TE gap above band 4 of a rectangular photonic crystal of round holes, with plane group p2gg

Light in the plane of an infinite crystal obeys −∇·(∇H/ε) = (2πν)² H, for the field perpendicular to the plane, where ν is 1 over the vacuum wavelength. The cell is spanned by perpendicular vectors of lengths 1 and 1.5. With centres in fractional coordinates, ε = 1 in discs of radius 0.23 centred at (0.2, 0.35), (0.3, 0.85), (0.7, 0.15) and (0.8, 0.65); and ε = 12 elsewhere. Bound max ν₄(k) and min ν₅(k) over the Brillouin zone.

Bounds, including that on |k|, are rounded outwards (lower ones down, upper ones up). So are the percentages that bound gap/midgap, which come from the printed bounds on ν.

Wave vectors are listed in the reciprocal basis, so exp(2πi G·r) is periodic for integers G = (h, j), and |G|² = h² + (4/9)j². The discs fill f = 4×π×0.23²/1.5 ≈ 0.4432 of the cell. So 1/ε has mean 0.4896 and Fourier coefficients (11/12) × f F S, where F = 2J₁(x)/x at x = 2π|G| × radius, and S is the mean of exp(−2πi G·r) over the centres. These are the first few, with each entry calculated from unrounded values:

G | G² | x | F | S | coefficient
(0, 1) | 4/9 | 0.96 | 0.888 | 0 | 0
(1, 0) | 1 | 1.45 | 0.761 | 0 | 0
(1, 1) | 13/9 | 1.74 | 0.667 | −0.182 | −0.0493
(0, 2) | 16/9 | 1.93 | 0.602 | −0.309 | −0.0756
(1, 2) | 25/9 | 2.41 | 0.430 | 0.905 | 0.1582
(2, 0) | 4 | 2.89 | 0.262 | −0.809 | −0.0862
(0, 3) | 4 | 2.89 | 0.262 | 0 | 0

Write [g] for a function's matrix in the kept plane waves. Ritz's method, with [1/ε], gives upper bounds. By Cauchy–Schwarz, multiplication by a positive g is at least the operator that is [1/g]⁻¹ on those waves and 0 on the rest. Apply that to g = 1/ε − 1/c, with a constant c > 12. The omitted waves then decouple and see ε = c. So replacing [1/ε] by 1/c + [1/g]⁻¹ gives lower bounds, so long as each omitted wave has |k + G|² ≥ cν².

Symmetry and time reversal leave 1/4 of the zone, a quadrilateral with corners Γ = (0, 0), Y = (0, 1/2), X = (1/2, 0) and S = (1/2, 1/2). There |k| ≤ 0.601, so c = (least omitted |G| − 0.601)²/0.51², rounded down, serves up to ν = 0.51. The usual inverse rule, [ε]⁻¹, is the limit c → ∞, which has no such guarantee. Where a coarse search puts the edges:

waves | next G² | c | ν₄ at (0, 3/8) | ν₅ at X | ν₅ by the inverse rule | time
19 | 40/9 | 8.73 | ≤ 0.626, no lower bound | ≤ 0.633, no lower bound | 0.400 | 4 ms
61 | 13 | 34.7 | [0.356, 0.486] | [0.418, 0.543] | 0.431 | 12 ms
199 | 388/9 | 136 | [0.363, 0.395] | [0.431, 0.483] | 0.433 | 67 ms
599 | 128 | 441 | [0.364, 0.381] | [0.435, 0.462] | 0.435 | 0.8 s

With 599 waves, the symmetry points and corners have:

k | vacuum ν² | ν₄ | ν₅
Γ | 0, 4/9 (×2), 1 (×2) | [0.361, 0.379] | [0.455, 0.481]
Y | 1/9 (×2), 1 (×2), 10/9 (×4) | [0.361, 0.378] | [0.457, 0.484]
X | 1/4 (×2), 25/36 (×4) | [0.291, 0.305] | [0.435, 0.462]
S | 13/36 (×4), 5/4 (×4) | [0.259, 0.273] | [0.477, 0.505]

The quadratic form is convex in k. So on a triangle, the top Ritz value in the centre's four lowest states is greatest at a corner, and bounds ν₄ from above. Five triangles give ν₄ ≤ 0.443:

corners | its ν there
Γ, Y, (1/4, 1/4) | 0.410, 0.418, 0.370
Γ, X, (1/4, 1/4) | 0.443, 0.370, 0.351
(1/4, 1/4), Y, (1/4, 1/2) | 0.356, 0.420, 0.355
(1/4, 1/4), (1/4, 1/2), S | 0.364, 0.349, 0.302
(1/4, 1/4), X, S | 0.362, 0.351, 0.316

For ν₅, take the lower-bound form, replace it by its tangent in k at the centre, and add a large penalty, of rank four, on its own four lowest states there. The least eigenvalue is then at most ν₅², and concave in k, so it's least at a corner. Five triangles give ν₅ ≥ 0.414:

corners | its ν there
Γ, Y, S | 0.414, 0.435, 0.417
Γ, (1/4, 0), (1/4, 1/4) | 0.439, 0.444, 0.427
(1/4, 0), X, (1/4, 1/4) | 0.443, 0.416, 0.436
(1/4, 1/4), X, (1/2, 1/4) | 0.435, 0.419, 0.444
(1/4, 1/4), (1/2, 1/4), S | 0.425, 0.446, 0.468

Now bisect the worst cell repeatedly, each half keeping its parent's bound if that is better.

triangles | max ν₄ ≤ | min ν₅ ≥ | gap/midgap ≥ | time
2 + 2 | 0.473 | 0.395 | not proved | 0.6 s
5 + 5 | 0.443 | 0.414 | not proved | 1.9 s
20 + 20 | 0.389 | 0.432 | 10.4% | 8.8 s
80 + 80 | 0.381 | 0.435 | 13.2% | 39 s

So 0.381 < ν < 0.435 has no TE mode. Conversely ν₄ ≥ 0.364 at (0, 3/8) and ν₅ ≤ 0.462 at X, which encloses both edges and limits the ratio to 23.8%. Before rounding, the cutoff's uncertainty in those two levels makes up nearly all of the enclosures' combined width. The Ritz states of ν₄ at Γ and ν₅ at X hold 88% and 71% of their electric energy where ε = 12.

With 293 waves and other sizes:

radius | max ν₄ | min ν₅
0.2 | [0.334, 0.351] | [0.377, 0.407]
0.22 | [0.348, 0.373] | [0.412, 0.447]
0.24 | [0.375, 0.411] | [0.455, 0.501]
0.26 | [0.415, 0.494] | [0.507, 0.562]

Raising ε anywhere lowers every frequency, so 0.411 < ν < 0.412 stays free of TE modes even if each radius errs independently by up to 0.01.